Smearing bounds for a quantum plasma of two species

Point charges Z fill space on a rigid background of charge density −3/(4πr_s³), with Coulomb forces, in Hartree units. We bound the ground-state energy per particle, ε, at r_s = 0.03, 0.2, 0.8 and 15.

Species | Fixed share | Z | Mass | Statistics
A | 0.3 | 2 | 1 | Bose
B | 0.7 | 5 | 5 | Fermi, four flavours

Bounds are rounded outwards (lower ones down, upper ones up) unless marked ≈, and each species' trial energy is rounded up. Gaps come from the printed numbers.

Following Lieb and Narnhofer, smear each charge over a radius R, with a share Q(y) of it within yR. By Newton's theorem that lowers the repulsion, and with the self-energies Z²α/R added the electrostatic energy is positive. Here α = (1 + ∫₀¹Q²/y² dy)/2. The background costs ZβR²/(2r_s³) more, with β = ∫₀¹y² dQ. The best R = r_s∛(Zα/β) bounds the potential energy by −cZ^(5/3)/r_s, where c = (3/2)∛(α²β).

(a) The density ∝ (1 + 4y)/y² has Q = (1/3)y + (2/3)y², so Q²/y² = 1/9 + (4/9)y + (4/9)y². Then 2α = 1 + 1/9 + 2/9 + 4/27 = 40/27, and β = 1/9 + 1/3 = 4/9. So ∛(α/β) = 1.186 and c ≤ 0.9372.

(b) The density ∝ y²(1 − y⁴) has Q = (9/4)y⁵ − (5/4)y⁹, so Q²/y² = (81/16)y⁸ − (45/8)y¹² + (25/16)y¹⁶. Then 2α = 1 + 9/16 − 45/104 + 25/272 = 270/221, and β = 45/28 − 45/44 = 45/77. So ∛(α/β) = 1.015 and c ≤ 0.9029.

(c) The density ∝ (1 + 3y²)(1 − y³)/y has Q = (70/87)y² + (35/29)y⁴ − (28/87)y⁵ − (20/29)y⁷, so Q²/y² = (4900/7569)y² + (4900/2523)y⁴ − (3920/7569)y⁵ + (1225/841)y⁶ − (4760/2523)y⁷ + (784/7569)y⁸ − (1400/841)y⁹ + (1120/2523)y¹⁰ + (400/841)y¹². Then 2α = 1 + 4900/22707 + 980/2523 − 1960/22707 + 175/841 − 595/2523 + 784/68121 − 140/841 + 1120/27753 + 400/10933 = 13756085/9741303, and β = 35/87 + 70/87 − 20/87 − 140/261 = 115/261. So ∛(α/β) = 1.170 and c ≤ 0.9051.

The uniform ball has α = β = 3/5 and c = 9/10, the best of these. Here ⟨Z^(5/3)⟩ = 0.3 × 3.17480 + 0.7 × 14.6201 = 11.1865, which one radius for all would raise to ∛(⟨Z²⟩²⟨Z⟩) = ∛(18.7² × 4.1) = 11.2760. Ideal Fermi seas bound the kinetic energy by (0.7 × 0.0428446)/r_s² ≈ 0.0299912/r_s². From above, fermions take the best of a Fermi sea, a polarized one and a polarized determinant of Gaussians on a bcc lattice while bosons take a Bogoliubov state or a bcc crystal of Gaussians. The species are either mixed but independent, or apart in neutral domains, and the table has each one's energy per particle.

r_s | 0.03 | 0.2 | 0.8 | 15
ε ≥, uniform balls of one radius | −305.0 | −50.00 | −12.64 | −0.6765
ε ≥, (a) | −316.2 | −51.68 | −13.06 | −0.6988
ε ≥, (b) | −303.4 | −49.76 | −12.58 | −0.6733
ε ≥, (c) | −304.2 | −49.88 | −12.61 | −0.6749
ε ≥, uniform balls with R ∝ ∛Z | −302.3 | −49.59 | −12.54 | −0.6711
A mixed | −13.7 (Bogoliubov) | −2.62 (Bogoliubov) | −0.76 (crystal) | −0.0859 (crystal)
B mixed | −146.9 (polarized) | −46.63 (crystal) | −13.59 (crystal) | −0.8036 (crystal)
ε ≤, mixed | −106.9 | −33.42 | −9.74 | −0.5882
A apart | −23.3 (Bogoliubov) | −4.67 (Bogoliubov) | −1.31 (Bogoliubov) | −0.1529 (crystal)
B apart | −148.0 (polarized) | −48.72 (crystal) | −14.27 (crystal) | −0.8466 (crystal)
ε ≤, apart | −110.5 | −35.50 | −10.38 | −0.6384
best gap/(0.9⟨Z^(5/3)⟩/r_s) | 57% | 28% | 17% | 4.9%